The best order of 7 unequal ions in a linear harmonic trap

7 classical particles move on the x axis: 4 of kind A (charge q = 3, trap energy 1.5x²), 2 of kind B (charge q = 4, trap energy 2x²) and 1 of kind C (charge q = 9, trap energy 4.5x²). A pair at distance r adds qq′/r. Find the order in the ground state, and enclose its energy E₀.

Bounds, including the cost of other orders, are rounded outwards (lower ones down, upper ones up), and the closest rival's energy down and its slack up. Percentages come from the printed bounds.

Clusters first. Write each trap energy as kx²/2. The k total 29, so Lagrange's identity bounds the trap energy below by Σ_pairs kk′r²/58, and each pair can be minimized alone.
pair | number | energy | best r | minimum
AA | 6 | (9/58)r² + 9/r | 3.072 | 4.3941
AB | 8 | (6/29)r² + 12/r | 3.072 | 5.8588
AC | 4 | (27/58)r² + 27/r | 3.072 | 13.1822
BB | 1 | (8/29)r² + 16/r | 3.072 | 7.8117
BC | 2 | (18/29)r² + 36/r | 3.072 | 17.5763
So E₀ ≥ 168.92. The sum of a triple's three such pair energies has the minimum (certified as below) AAA 14.708 (×4), ABA 17.834 (×12), ACA 32.972 (×6), ABB 21.689 (×4), ACB 39.459 (×8), BCB 46.616 (×1). Each pair lies in 5 triples, and dividing the total by 5 gives E₀ ≥ 183.94. The 35 clusters of 4, divided by 10, give 197.36. The 21 clusters of 5, divided by 10, give 207.54.

In a fixed order each pair energy is convex in x′ − x, so it lies above its tangent at trial positions, a constant force qq′/r². The particles then decouple. With G the net force on one from the others, minimizing kx²/2 − Gx gives E ≥ E_trial − Σ (kx − G)²/(2k) for that whole order. Take AABCBAA at −3.83, −2.66, −1.54, 0, 1.54, 2.66, 3.83. For each later particle, a row gives the distance, the pair energy and the force on that particle.
A₁ | 1.17, 7.69231, 6.5746 | 2.29, 5.24017, 2.2883 | 3.83, 7.04961, 1.8406 | 5.37, 2.23464, 0.4161 | 6.49, 1.38675, 0.2137 | 7.66, 1.17493, 0.1534
A₂ | 1.12, 10.71429, 9.5663 | 2.66, 10.15038, 3.8159 | 4.2, 2.85714, 0.6803 | 5.32, 1.69173, 0.318 | 6.49, 1.38675, 0.2137
B₃ | 1.54, 23.37662, 15.1796 | 3.08, 5.19481, 1.6866 | 4.2, 2.85714, 0.6803 | 5.37, 2.23464, 0.4161
C₄ | 1.54, 23.37662, 15.1796 | 2.66, 10.15038, 3.8159 | 3.83, 7.04961, 1.8406
B₅ | 1.12, 10.71429, 9.5663 | 2.29, 5.24017, 2.2883
A₆ | 1.17, 7.69231, 6.5746
particle | G | kx | slack
A₁ | −11.4867 | −11.49 | 1.8×10⁻⁶
A₂ | −8.0196 | −7.98 | 0.00026
B₃ | −6.108 | −6.16 | 0.00034
C₄ | 0 | 0 | 0
B₅ | 6.108 | 6.16 | 0.00034
A₆ | 8.0196 | 7.98 | 0.00026
A₇ | 11.4867 | 11.49 | 1.8×10⁻⁶
The rows' pair energies sum to 24.77841 + 26.80029 + 33.66321 + 40.57661 + 15.95446 + 7.69231, and the trap adds 74.71990. The minimum for AABCBAA is therefore in [224.1839, 224.1852].

trial for AABCBAA | lower | upper | gap/E₀
equal spacing 1.3 from −3.9, matched to the equilibrium | 195 | 227 | 14%
equilibrium rounded to 0.1 | 221.0 | 224.4 | 1.5%
equilibrium rounded to 0.01 | 224.1839 | 224.1852 | 0.00058%
equilibrium rounded to 0.001 | 224.185022 | 224.185109 | 3.9×10⁻⁵%
Measured from the final upper bound, the cluster bounds leave 25%, 18%, 12% and 7.4%.

The closest rival, AABCABA, taken at −3.83, −2.66, −1.54, −0.01, 1.41, 2.51, 3.81, has the unbalanced forces −0.004, −0.064, −0.138, 0.254, −0.07, 0.169, −0.128, so it can't go below its energy less its slack, 224.380 − 0.014 = 224.366. Certifying all 54 orders (up to reflection) at their equilibria, in interval arithmetic, took 0.2 s. The table has the lowest 14 and the highest two.
rank | order | spacings | E, at least
1 | AABCBAA | 1.17, 1.12, 1.54, 1.54, 1.12, 1.17 | 224.185103
2 | AABCABA | 1.17, 1.12, 1.54, 1.42, 1.10, 1.29 | 224.379
3 | AAACBBA | 1.16, 1.02, 1.43, 1.53, 1.21, 1.29 | 224.386
4 | ABACABA | 1.29, 1.10, 1.42, 1.42, 1.10, 1.29 | 224.574
5 | AABBCAA | 1.16, 1.10, 1.13, 1.50, 1.54, 1.20 | 224.805
6 | AAABCBA | 1.15, 0.99, 1.03, 1.50, 1.63, 1.32 | 224.907
7 | AABACBA | 1.16, 1.09, 1.03, 1.38, 1.63, 1.32 | 224.925
8 | AAACBAB | 1.16, 1.02, 1.43, 1.52, 1.09, 1.22 | 224.986
9 | AABCAAB | 1.17, 1.12, 1.54, 1.41, 0.99, 1.22 | 225.000
10 | AACBABA | 1.20, 1.54, 1.50, 1.02, 1.07, 1.28 | 225.097
11 | AACABBA | 1.20, 1.54, 1.38, 1.02, 1.18, 1.28 | 225.106
12 | AAACABB | 1.16, 1.01, 1.43, 1.40, 1.08, 1.34 | 225.145
13 | ABACAAB | 1.29, 1.10, 1.41, 1.41, 0.99, 1.22 | 225.19
14 | ABAACBA | 1.28, 1.07, 0.93, 1.38, 1.63, 1.32 | 225.23
53 | BAAAABC | 1.19, 0.94, 0.88, 0.87, 0.98, 1.57 | 232.02
54 | BBAAAAC | 1.31, 1.02, 0.87, 0.86, 0.89, 1.44 | 232.22
The first equilibrium's energy is at most 224.185104. So 224.185103 ≤ E₀ ≤ 224.185104, and the ground state is AABCBAA. Any inequivalent order costs at least 0.19 more, about 0.085% of E₀.